Two-electron density-matrix bounds for singlet ozone (O₃), (18e, 12o)

The model geometry, chosen for the singlet, is C2v, with these bond lengths in Å: O1–O2, O2–O3 1.23. Angle: O1–O2–O3 119°. H is the Coulomb Hamiltonian of 18 electrons in the 12 natural orbitals of a ¹A₁ CASSCF/def2-TZVP solution, with 3 inner orbitals (2 a₁, 1 b₂) kept full. This finite model is defined by its integrals in double precision, and its lower bounds say nothing about the continuum.

Orbitals (C2v labels; main atomic weights):
1 (a₁): mainly s; O1/O3 2s 52%, O2 2s 41%
2 (b₂): mainly s; O1/O3 2s 87%, O2 2p 8%
3 (a₁): in-plane π(O–O); O1/O3 2p 37%, O1/O3 2s 29%, O2 2p 21%
4 (b₂): nonbonding; O1/O3 2p 93%
5 (a₁): mixed; O1/O3 2p 63%, O2 2s 25%
6 (b₁): π(O–O); O2 2p 67%, O1/O3 2p 32%
7 (a₁): σ(O–O); O2 2p 53%, O1/O3 2p 43%
8 (b₂): σ(O–O); O1/O3 2p 59%, O2 2p 39%
9 (a₂): nonbonding π; O1/O3 2p 99%
10 (b₁): π*(O–O); O1/O3 2p 66%, O2 2p 33%
11 (a₁): σ*(O–O); O1/O3 2p 49%, O2 2p 21%
12 (b₂): σ*(O–O); O2 2p 44%, O1/O3 2p 42%

The determinant Φ with occupations |222222222000⟩ lies at −224.3529 hartree. E is H's lowest singlet eigenvalue, in millihartree (mEh) from there, and −E will be called the correlation energy. How closely does each positivity condition bound E, and what does it forbid?

Energy bounds are rounded outwards (lower ones down, upper ones up). The gaps and percentages that follow come from the printed numbers, and are rounded down where marked ≥.

⟨H⟩ is linear in the one- and two-electron density matrices (the moments), so its minimum under conditions that every state obeys is a lower bound, here certified in interval arithmetic. The minimizing moments are called the optimum. With annihilators a, occupations n = a†a and their total N, ⟨B†B⟩ ≥ 0 for any linear combination B of monomials aa (D), a†a† (Q) or a†a (G). For aaa (T1) or a†aa (T2), the three-electron terms cancel in ⟨B†B + BB†⟩ ≥ 0. The moments are spin-invariant, and obey the sum rules ⟨X(N − 18)⟩ = ⟨XS_z⟩ = 0 for X = 1 or a†a. So the 18 electrons form 45 singlet and 108 triplet pairs, and the 6 holes 6 and 9. The 1,515 distinct moments fill blocks of these sizes.
operators | A₁ | A₂ | B₁ | B₂
D, Q, spin 0 | 29 | 13 | 14 | 22
D, Q, spin 1 | 17 | 13 | 14 | 22
G, spin 0 | 46 | 26 | 28 | 44
G, spin 1 | 46 | 26 | 28 | 44
T1, spin 1/2 | 161 | 125 | 126 | 160
T1, spin 3/2 | 53 | 57 | 52 | 58
T2, spin 1/2 | 488 | 376 | 380 | 484
T2, spin 3/2 | 214 | 182 | 178 | 218

H couples Φ by V = 208 mEh to a function with occupations |222222220200⟩ that lies Δ = 467 above it, so those two alone reach about Δ/2 − √(V² + Δ²/4) = −79. Full CI (4,067 ¹A₁ functions) gives a state Ψ with the leading weights |222222222000⟩ 0.853, |222222220200⟩ 0.069, |222222211110⟩ 0.011, |222221212101⟩ 0.0079, |222221122110⟩ 0.0068, |222222121101⟩ 0.0067 and occupations 1.998, 1.998, 1.997, 1.993, 1.991, 1.967, 1.964, 1.956, 1.825, 0.211, 0.054, 0.046. Ψ proves E ≤ −231.75 and is numerically exact, so a lower bound's gap to that is its own slack. Among cheaper upper bounds, CISD (117 functions) gives −205, CISDT (618 functions) gives −218.3 and CISDTQ (1,954 functions) gives −230.71.

In the ladder, Pauli caps each spin orbital at one electron. An eigenvalue is the least value of a condition's mean square over B with coefficients of norm 1, and the last column has those below −10⁻⁵ of the next two conditions, at each optimum.
conditions | E ≥ | gap | gap over −E | seconds | eigenvalues
D | −40061 | 39829.25 | 17186% | 2.6 | Q −7.8, G −70
D+Pauli | −28601 | 28369.25 | 12241% | 2.3 | Q −1.0, G −15
DQ | −1277 | 1045.25 | 451% | 2.0 | G −1.3, T1 −0.31
DG | −363.4 | 131.65 | 57% | 2.0 | Q −0.25, T1 −0.22
DQG | −256.6 | 24.85 | 11% | 2.2 | T1 −0.0063, T2 −0.012
DQG+T1 | −253.9 | 22.15 | 9.6% | 4.8 | T2 −0.0081
DQG+T2 | −233.96 | 2.21 | 0.95% | 54 | –
DQG+T1+T2 | −233.96 | 2.21 | 0.95% | 91 | –

D alone lets orbital 2 [mainly s] hold 6.23 electrons, and Pauli closes 29% of the D gap.

The D+Pauli optimum violates Q, for example on orbitals 3 [in-plane π(O–O)] and 9 [nonbonding π]. For B = a†₃↑a†₉↑, B†B = (1−n₃↑)(1−n₉↑) = 1 − n₃↑ − n₉↑ + n₃↑n₉↑ has the rounded mean 0.000 in Ψ, but −0.914 in that optimum. In all, Q closes 96% of the D+Pauli gap. Imposing this inequality alone gives E ≥ −28537, or 0.2% of the gain from Q. All of Q on these 2 orbitals gives E ≥ −28521, or 0.3% of that gain.

The DQ optimum violates G, for example on orbitals 9 [nonbonding π], 10 [π*(O–O)] and 11, 12 [σ*(O–O)]. Take B₁ = a†₉↑a₁₀↑ and B₂ = a†₁₁↑a₁₂↑.
rounded mean of | Ψ | DQ
B₁†B₁ = (1−n₉↑)n₁₀↑ = n₁₀↑ − n₉↑n₁₀↑ | 0.087 | 0.190
B₂†B₂ = (1−n₁₁↑)n₁₂↑ = n₁₂↑ − n₁₁↑n₁₂↑ | 0.021 | 0.002
B₁†B₂ = a†₁₀↑a₉↑a†₁₁↑a₁₂↑ = a†₁₀↑a†₁₁↑a₁₂↑a₉↑ | 0.002 | −0.158
In the last column the cross term's size exceeds the Cauchy–Schwarz limit √(0.190×0.002) = 0.019. For B = B₁ + B₂, ⟨B†B⟩ = 0.190 + 0.002 − 2×0.158 = −0.124, against 0.112 in Ψ. In all, G closes 98% of the DQ gap. Imposing this 2×2 block alone gains next to nothing. All of G on these 4 orbitals gives E ≥ −1182, or 9.3% of the gain from G.

The DG optimum violates Q, for example on orbitals 9 [nonbonding π] and 10 [π*(O–O)]. Take B₁ = a†₁₀↑a†₁₀↓ and B₂ = a†₉↑a†₉↓.
rounded mean of | Ψ | DG
B₁†B₁ = (1−n₁₀↑)(1−n₁₀↓) = 1 − n₁₀↑ − n₁₀↓ + n₁₀↑n₁₀↓ | 0.874 | 0.691
B₂†B₂ = (1−n₉↑)(1−n₉↓) = 1 − n₉↑ − n₉↓ + n₉↑n₉↓ | 0.074 | 0.036
B₁†B₂ = a₁₀↓a₁₀↑a†₉↑a†₉↓ = a†₉↑a†₉↓a₁₀↓a₁₀↑ | −0.250 | −0.253
In the last column the cross term's size exceeds the Cauchy–Schwarz limit √(0.691×0.036) = 0.158. For B = B₁ + 2B₂, ⟨B†B⟩ = 0.691 + 4×0.036 − 4×0.253 = −0.177, against 0.170 in Ψ. In all, Q closes 81% of the DG gap. Imposing this 2×2 block alone gives E ≥ −361.7, or 1.6% of the gain from Q. All of Q on these 2 orbitals gives E ≥ −360.4, or 2.8% of that gain.

The DQG optimum violates T1, for example on orbitals 5 [mixed], 7, 8 [σ(O–O)] and 12 [σ*(O–O)]. Take B₁ = a₁₂↑a₈↑a₅↑ and B₂ = a₁₂↑a₈↑a₇↑ (braces are anticommutators).
rounded mean of | Ψ | DQG
{B₁†, B₁} = n₅↑n₈↑n₁₂↑ + (1−n₅↑)(1−n₈↑)(1−n₁₂↑) = 1 − n₅↑ − n₈↑ − n₁₂↑ + n₅↑n₈↑ + n₅↑n₁₂↑ + n₈↑n₁₂↑ | 0.0101 | 0.0071
{B₂†, B₂} = n₇↑n₈↑n₁₂↑ + (1−n₇↑)(1−n₈↑)(1−n₁₂↑) | 0.0050 | 0.0011
{B₁†, B₂} = [n₈↑n₁₂↑ − (1−n₈↑)(1−n₁₂↑)]a†₅↑a₇↑ = −(1 − n₈↑ − n₁₂↑)a†₅↑a₇↑ | 0.0029 | 0.0040
In the last column the cross term's size exceeds the Cauchy–Schwarz limit √(0.0071×0.0011) = 0.0028. For B = B₁ − 2B₂, ⟨B†B + BB†⟩ = 0.0071 + 4×0.0011 − 4×0.0040 = −0.0045, against 0.0185 in Ψ. In all, T1 closes 11% of the DQG gap. Imposing this 2×2 block alone gains next to nothing. All of T1 on these 4 orbitals gains next to nothing.

The DQG optimum violates T2, for example on orbitals 7, 8 [σ(O–O)], 10 [π*(O–O)] and 11, 12 [σ*(O–O)]. Take B₁ = a†₁₀↓a₁₂↑a₇↑ and B₂ = a†₁₀↓a₁₁↑a₈↑.
rounded mean of | Ψ | DQG
{B₁†, B₁} = n₇↑(1−n₁₀↓)n₁₂↑ + (1−n₇↑)n₁₀↓(1−n₁₂↑) = n₁₀↓ − n₇↑n₁₀↓ + n₇↑n₁₂↑ − n₁₀↓n₁₂↑ | 0.0135 | 0.0113
{B₂†, B₂} = n₈↑(1−n₁₀↓)n₁₁↑ + (1−n₈↑)n₁₀↓(1−n₁₁↑) | 0.0134 | 0.0091
{B₁†, B₂} = [(1−n₁₀↓) + n₁₀↓]a†₇↑a†₁₂↑a₁₁↑a₈↑ = a†₇↑a†₁₂↑a₁₁↑a₈↑ | 0.0097 | 0.0109
In the last column the cross term's size exceeds the Cauchy–Schwarz limit √(0.0113×0.0091) = 0.0101. For B = B₁ − B₂, ⟨B†B + BB†⟩ = 0.0113 + 0.0091 − 2×0.0109 = −0.0014, against 0.0075 in Ψ. In all, T2 closes 91% of the DQG gap. Imposing this 2×2 block alone gains next to nothing. All of T2 on these 5 orbitals gives E ≥ −255.8, or 3.5% of the gain from T2.

The DQG+T1 optimum violates T2, for example on orbitals 7, 8 [σ(O–O)] and 11, 12 [σ*(O–O)]. Take B₁ = a†₁₁↓a₁₂↑a₇↑ and B₂ = a†₁₁↓a₁₁↑a₈↑.
rounded mean of | Ψ | DQG+T1
{B₁†, B₁} = n₇↑(1−n₁₁↓)n₁₂↑ + (1−n₇↑)n₁₁↓(1−n₁₂↑) = n₁₁↓ − n₇↑n₁₁↓ + n₇↑n₁₂↑ − n₁₁↓n₁₂↑ | 0.0170 | 0.0168
{B₂†, B₂} = n₈↑n₁₁↑(1−n₁₁↓) + (1−n₈↑)(1−n₁₁↑)n₁₁↓ | 0.0115 | 0.0060
{B₁†, B₂} = [(1−n₁₁↓) + n₁₁↓]a†₇↑a†₁₂↑a₁₁↑a₈↑ = a†₇↑a†₁₂↑a₁₁↑a₈↑ | 0.0097 | 0.0108
In the last column the cross term's size exceeds the Cauchy–Schwarz limit √(0.0168×0.0060) = 0.0100. For B = B₁ − 2B₂, ⟨B†B + BB†⟩ = 0.0168 + 4×0.0060 − 4×0.0108 = −0.0024, against 0.0242 in Ψ. In all, T2 closes 90% of the DQG+T1 gap. Imposing this 2×2 block alone gains next to nothing. All of T2 on these 4 orbitals gives E ≥ −253.6, or 1.5% of the gain from T2.

The optima's moments, here and above, are uncertified. In this selection, n with no arrow counts both spins, and S is an orbital's spin.
rounded mean of | Ψ | DQG+T1+T2 | DQG+T1 | DQG | DQ
n₁ | 1.998 | 1.998 | 1.997 | 1.997 | 1.989
n₂ | 1.998 | 1.998 | 1.997 | 1.997 | 1.992
n₃ | 1.997 | 1.997 | 1.995 | 1.995 | 1.950
n₄ | 1.993 | 1.992 | 1.981 | 1.985 | 1.522
n₅ | 1.991 | 1.990 | 1.983 | 1.983 | 1.614
n₆ | 1.967 | 1.965 | 1.962 | 1.959 | 1.875
n₇ | 1.964 | 1.962 | 1.955 | 1.954 | 1.787
n₈ | 1.956 | 1.954 | 1.951 | 1.949 | 1.773
n₉ | 1.825 | 1.824 | 1.816 | 1.814 | 1.619
n₁₀ | 0.211 | 0.215 | 0.249 | 0.251 | 0.852
n₁₁ | 0.054 | 0.056 | 0.061 | 0.061 | 0.535
n₁₂ | 0.046 | 0.048 | 0.054 | 0.054 | 0.490
a†₁₀↑a†₁₀↓a₉↓a₉↑ | −0.250 | −0.249 | −0.256 | −0.258 | −0.236
a†₁₀↑a†₁₀↓a₆↓a₆↑ | −0.070 | −0.070 | −0.076 | −0.078 | −0.109
a†₁₁↑a†₁₁↓a₇↓a₇↑ | −0.062 | −0.063 | −0.074 | −0.078 | −0.131
S₉·S₁₀ | −0.015 | −0.016 | −0.013 | −0.011 | 0.000
S₆·S₁₀ | −0.012 | −0.012 | −0.010 | −0.008 | −0.003

So −233.96 ≤ E ≤ −231.75. CISD provably holds at least 205/256.6 ≥ 79.8% of the correlation energy by DQG, and 205/233.96 ≥ 87.6% by DQG+T1+T2.